Three lower bounds compared for a quadratic-plus-quartic potential in four dimensions

(a) A particle in four dimensions has H = −∇² + V with V = 4r⁴ − r²/4 (ħ²/2m = 1). E₀ is its lowest energy. Bound E₀ by a solvable potential, by a factorization and by Temple's inequality.
(b) E₀ is its lowest energy with angular momentum ℓ = 1. The rest is as in (a).

Bounds are rounded outwards (lower ones down, upper ones up), and energy variances are rounded up. Gaps, percentages and ratios of misses come from the rounded numbers as printed.

(a) The ground state has no node, so work among radial states. Here ∇²ψ = ψ″ + 3ψ′/r, with weight r³.

The harmonic potential V₀ = 25r²/4 has levels eₙ = (5/2)(4n + 4). Since
  V − V₀ + 169/64 = 4r⁴ − 13r²/2 + 169/64 = 4(r² − 13/16)² ≥ 0
min–max gives E₀ ≥ 10 − 169/64 = 471/64.

For real W(r), integrating ‖ψ′ + Wψ‖² by parts gives H = A†A + U, with A = d/dr + W and U = V + div W − W², where div W = W′ + 3W/r (it is enough to treat ψ that vanish near r = 0). As A†A ≥ 0, E₀ ≥ inf U, and a number lies under U if the difference can be written with no negative term. With W = kr² + br + a, U = (4 − k²)r⁴ − 2bkr³ − (2ak + b² + 1/4)r² + (5k − 2ab)r + 4b − a² + 3a/r, and inf U is largest near a = 0.280, b = 1.03 and k = 1.48. For W = 3r²/2 + r + 7/24,
  div W = 15r/2 + 4 + 7/(8r) and W² = 9r⁴/4 + 3r³ + 15r²/8 + 7r/12 + 49/576
  U = 7r⁴/4 − 3r³ − 17r²/8 + 83r/12 + 2255/576 + 7/(8r)
  r(U − 133/16) = 7r⁵/4 − 3r⁴ − 17r³/8 + 83r²/12 − 2533r/576 + 7/8 = (r − 1/2)²[(r − 7/6)²(7r/4 + 47/96) + (75/32)(r − 97/90)²] + (1/36)(r − 1)² ≥ 0
so E₀ ≥ 133/16 > 8.312.

Let E₁ be the next level in this sector. The harmonic potential V₀ = 9r² has levels eₙ = 3(4n + 4). Since
  V − V₀ + 43/8 = 4r⁴ − 37r²/4 + 43/8 = 4(r² − 37/32)² + 7/256 ≥ 0
min–max gives E₁ ≥ 24 − 43/8 = 149/8. If E₁ ≥ ρ, then (H − E₀)(H − ρ) ≥ 0, so a state of mean energy η < ρ and variance σ² gives Temple's bounds η − σ²/(ρ − η) ≤ E₀ ≤ η.

For ψ = (1 + r²)φ with φ = e^(−2r²), (H − 8)ψ = (4r⁶ − 49r⁴/4 + 31r²/4)φ. Averaging over the normalized φ², ⟨rⁿ⁺²⟩/⟨rⁿ⟩ = (n + 4)/8, so ⟨r²⟩ = 1/2, ⟨r⁴⟩ = 3/8, ⟨r⁶⟩ = 3/8, ⟨r⁸⟩ = 15/32, ⟨r¹⁰⟩ = 45/64 and ⟨r¹²⟩ = 315/256. Then
  ‖ψ‖² = ⟨r⁴ + 2r² + 1⟩ = 3/8 + 1 + 1 = 19/8
  (ψ, (H − 8)ψ) = ⟨4r⁸ − 33r⁶/4 − 9r⁴/2 + 31r²/4⟩ = 15/8 − 99/32 − 27/16 + 31/8 = 31/32
  ‖(H − 8)ψ‖² = ⟨16r¹² − 98r¹⁰ + 3393r⁸/16 − 1519r⁶/8 + 961r⁴/16⟩ = 315/16 − 2205/32 + 50895/512 − 4557/64 + 2883/128 = 771/512
so η = 8 + (31/32)/(19/8) = 639/76 and σ² = (771/512)/(19/8) − (31/76)² < 0.468. Thus E₀ ≥ 639/76 − 0.468/(149/8 − 639/76) > 8.362.

So 8.362 ≤ E₀ ≤ 8.408, a gap of 0.55% of the zero-point energy (8.39). Numerically (uncertified) E₀ ≈ 8.3844. On the same scale the lower bounds 7.359, 8.312 and 8.362 miss it by 12%, 0.86% and 0.27%, and the upper by 0.28%. Here Temple's inequality comes 0.0724/0.0224 ≈ 3.2 times closer than the factorization.

(b) Writing ψ = rYf(r), with Y a spherical harmonic, makes f a radial function in 6 dimensions, with ∇²f = f″ + 5f′/r and weight r⁵.

The harmonic potential V₀ = 9r² has levels eₙ = 3(4n + 6). Since
  V − V₀ + 43/8 = 4r⁴ − 37r²/4 + 43/8 = 4(r² − 37/32)² + 7/256 ≥ 0
min–max gives E₀ ≥ 18 − 43/8 = 101/8.

For real W(r), integrating ‖f′ + Wf‖² by parts gives H = A†A + U, with A = d/dr + W and U = V + div W − W², where div W = W′ + 5W/r (it is enough to treat f that vanish near r = 0). With W = br² + a, U = (4 − b²)r⁴ − (2ab + 1/4)r² + 7br − a² + 5a/r, and inf U is largest near a = 1.03 and b = 1.97. For W = 31r²/16 + 17/16,
  div W = 217r/16 + 85/(16r) and W² = 961r⁴/256 + 527r²/128 + 289/256
  U = 63r⁴/256 − 559r²/128 + 217r/16 − 289/256 + 85/(16r)
  r(U − 217/16) = 63r⁵/256 − 559r³/128 + 217r²/16 − 3761r/256 + 85/16 = (r − 1)²[(63/256)r(r − 2)² + (189/128)(r − 5/3)² + 79r/256 + 57/128] + (81/64)(r − 7/9)² ≥ 0
so E₀ ≥ 217/16 > 13.562.

The harmonic potential V₀ = 9r² has levels eₙ = 3(4n + 6). Since
  V − V₀ + 49/9 = 4r⁴ − 37r²/4 + 49/9 = 4(r² − 7/6)² + r²/12 ≥ 0
min–max gives E₁ ≥ 30 − 49/9 = 221/9.

For f = (1 + r²)φ with φ = e^(−2r²), (H − 14)f = (4r⁶ − 49r⁴/4 + 39r²/4 − 2)φ. Averaging over the normalized φ², ⟨rⁿ⁺²⟩/⟨rⁿ⟩ = (n + 6)/8, so ⟨r²⟩ = 3/4, ⟨r⁴⟩ = 3/4, ⟨r⁶⟩ = 15/16, ⟨r⁸⟩ = 45/32, ⟨r¹⁰⟩ = 315/128 and ⟨r¹²⟩ = 315/64. Then
  ‖f‖² = ⟨r⁴ + 2r² + 1⟩ = 3/4 + 3/2 + 1 = 13/4
  (f, (H − 14)f) = ⟨4r⁸ − 33r⁶/4 − 5r⁴/2 + 31r²/4 − 2⟩ = 45/8 − 495/64 − 15/8 + 93/16 − 2 = −11/64
  ‖(H − 14)f‖² = ⟨16r¹² − 98r¹⁰ + 3649r⁸/16 − 2039r⁶/8 + 2305r⁴/16 − 39r² + 4⟩ = 315/4 − 15435/64 + 164205/512 − 30585/128 + 6915/64 − 117/4 + 4 = 1097/512
so η = 14 + (−11/64)/(13/4) = 2901/208 and σ² = (1097/512)/(13/4) − (11/208)² < 0.657. Thus E₀ ≥ 2901/208 − 0.657/(221/9 − 2901/208) > 13.885.

So 13.885 ≤ E₀ ≤ 13.948, a gap of 0.45% of the height above the bottom of the well (13.9). Numerically (uncertified) E₀ ≈ 13.9309. On the same scale the lower bounds 12.625, 13.562 and 13.885 miss it by 9.4%, 2.7% and 0.33%, and the upper by 0.12%. Here Temple's inequality comes 0.3689/0.0459 ≈ 8.0 times closer than the factorization.